The Hartree–Fock weight in AlH²⁺, from energy moments

AlH²⁺ has a bond of 1.65 Å, with z pointing from Al to H. Ĥ is the Coulomb Hamiltonian of 2 electrons in all 31 aug-cc-pVDZ orbitals outside a frozen core of 10 electrons, where Hartree–Fock (RHF) fills 4σ². Its rounded integrals define a finite-basis problem, not the continuum one. Energies are in mEh, with totals counted from E(RHF) = −241.579 Eh. The lowest Fock levels are 4σ −1041 (60% on Al), 5σ −597 (79% on Al), 2π −458 (100% on Al), 6σ −312 and 7σ −258. Percentages are uncertified weights of orbitals on atoms and, below, of vectors in excitations i → a of the RHF determinant (only the largest are listed).

ψ is the lowest of 179 ¹A₁ states (in C₂v), with energy E₀. Bound w = |⟨Φ|ψ⟩|², for the RHF determinant Φ, from its Lanczos coefficients a_k (diagonal) and b_k, which encode its energy moments, and a sharp floor under the second level. Bounds are rounded outwards. Widths are taken from the printed bounds; other table entries, intermediate steps and diagnostics use unrounded values.

As exceptions, (V/D)², the share of the variance and the share of the slack come from the printed numbers.

The second ¹A₁ level (81% 4σ → 5σ), rounded down, is β = 187. A verified Cholesky factorization of Ĥ − β plus a rank-one term proves that only ψ lies below it (this step needs the whole matrix, and is not timed below). So w is Φ's whole weight below 187. These are the heaviest excitations in ψ, each with the norm V and mean energy D of its part of ĤΦ, and the first-order weight (V/D)² (all uncertified):
excitation | coupling V | energy D | (V/D)² | weight in ψ
4σ² → 5σ² | 80 | 540 | 0.022 | 0.027
4σ² → 5σ 6σ | 46 | 861 | 0.0029 | 0.0065
4σ² → 2π² | 57 | 830 | 0.0047 | 0.0033
4σ → 5σ | 0 | – | 0 | 0.0017
4σ² → 2π 3π | 32 | 1088 | 0.00087 | 0.0014

Their V² make up 25% of the variance, b₁² = 224.62². With a₁ = 0, Cantelli's inequality gives w ≥ 187²/(187² + 224.62²) ≈ 0.409. Next, a₂ = 1972.80, so the Ritz values are 986.4 ∓ √(986.4² + 224.62²) = −25.25 and 1998.05. As E₀ is below the first, averaging (Ĥ − 1998.05)² in Φ gives w ≤ (224.62² + 1998.05²)/2023.30² ≈ 0.988 (Gauss). For the other side, the pivots of the Lanczos matrix minus β start from d₁ = −187, with d₂ = 1972.80 − 187 + 224.62²/187 = 2055.6. Closing the chain with a* = β + b₂²/d₂ = 187 + 1314.20²/2055.6 = 1027.2 makes β an eigenvalue, with the levels −95.3, 187 and 2908.3 (Gauss–Radau) and the lowest eigenvector (1, −0.4242, 0.4967). No spectrum with these moments has less weight below β (Chebyshev–Markov–Stieltjes), so w ≥ 1/(1 + 0.4242² + 0.4967²) ≈ 0.700.

Repeating this for 10 steps (1 ms to find a_k and b_k), the lowest levels also enclose E₀ (Lehmann, Ritz). The last column uses the uncertified w = 0.94590:
k | a_k | b_k | d_k | a* | E₀ ≥ | E₀ ≤ | w ≥ | w ≤ | width/(1 − w)
1 | 0 | 225 | −187 | −83 | −269.9 | 0 | 0.409 | 1 | 11
2 | 1973 | 1314 | 2056 | 1027 | −95.3 | −25.2 | 0.700 | 0.988 | 5.3
3 | 2896 | 1103 | 1868 | 838 | −53.9 | −35.5 | 0.864 | 0.971 | 2.0
4 | 2095 | 881 | 1257 | 804 | −44.7 | −39.3 | 0.919 | 0.960 | 0.76
5 | 1951 | 927 | 1147 | 936 | −42.4 | −40.6 | 0.936 | 0.953 | 0.31
6 | 2337 | 1278 | 1402 | 1352 | −41.75 | −41.01 | 0.9425 | 0.9505 | 0.15
7 | 2476 | 1032 | 1124 | 1134 | −41.53 | −41.23 | 0.9449 | 0.9486 | 0.068
8 | 1884 | 944 | 750 | 1376 | −41.47 | −41.35 | 0.9456 | 0.9474 | 0.033
9 | 2030 | 934 | 654 | 1519 | −41.454 | −41.411 | 0.94584 | 0.94653 | 0.013
10 | 1977 | 793 | 458 | 1559 | −41.451 | −41.439 | 0.94588 | 0.94609 | 0.0039

At k = 3, 77% of the slack is in the lower bound, whose spectrum puts 0.12 at 187. The true second level has 0.010, and the heaviest excited levels have 0.010 at 188 (81% 4σ → 5σ), 0.0079 at 415 (48% 4σ → 6σ) and 0.014 at 505 (38% 4σ → 6σ), uncertified. Lowering β to 73 or 4 would leave w ≥ 0.659 or 0.204. Knowing E₀ = −41.45 would give Eckart's w ≥ 187/228.45 ≈ 0.818, and Gordon's w ≤ 1/(1 + (41.45/224.62)²) ≈ 0.968, and then [0.903, 0.956] at k = 2, [0.933, 0.950] at k = 3 and [0.9425, 0.9478] at k = 4.

Varying Al–H, with new orbitals each time:
Al–H | b₁ | a₂ | b₂ | β | w ≥ (Cantelli) | w at k = 2 | w later | heaviest excitation
1.40 Å | 243 | 2297 | 1301 | 211 | 0.429 | [0.759, 0.990] | [0.9606, 0.9651] at k = 6 | 1.4% 4σ² → 5σ²
1.65 Å | 225 | 1973 | 1314 | 187 | 0.409 | [0.700, 0.988] | [0.9449, 0.9486] at k = 7 | 2.7% 4σ² → 5σ²
1.90 Å | 209 | 1659 | 1260 | 174 | 0.409 | [0.664, 0.985] | [0.9237, 0.9283] at k = 7 | 4.7% 4σ² → 5σ²
2.20 Å | 194 | 1355 | 1126 | 156 | 0.392 | [0.626, 0.981] | [0.9009, 0.9043] at k = 8 | 7.1% 4σ² → 5σ²
2.60 Å | 180 | 1109 | 894 | 87 | 0.188 | [0.437, 0.976] | [0.8844, 0.8883] at k = 10 | 7.8% 4σ² → 5σ²

So w falls at each step from 1.40 Å to 2.60 Å.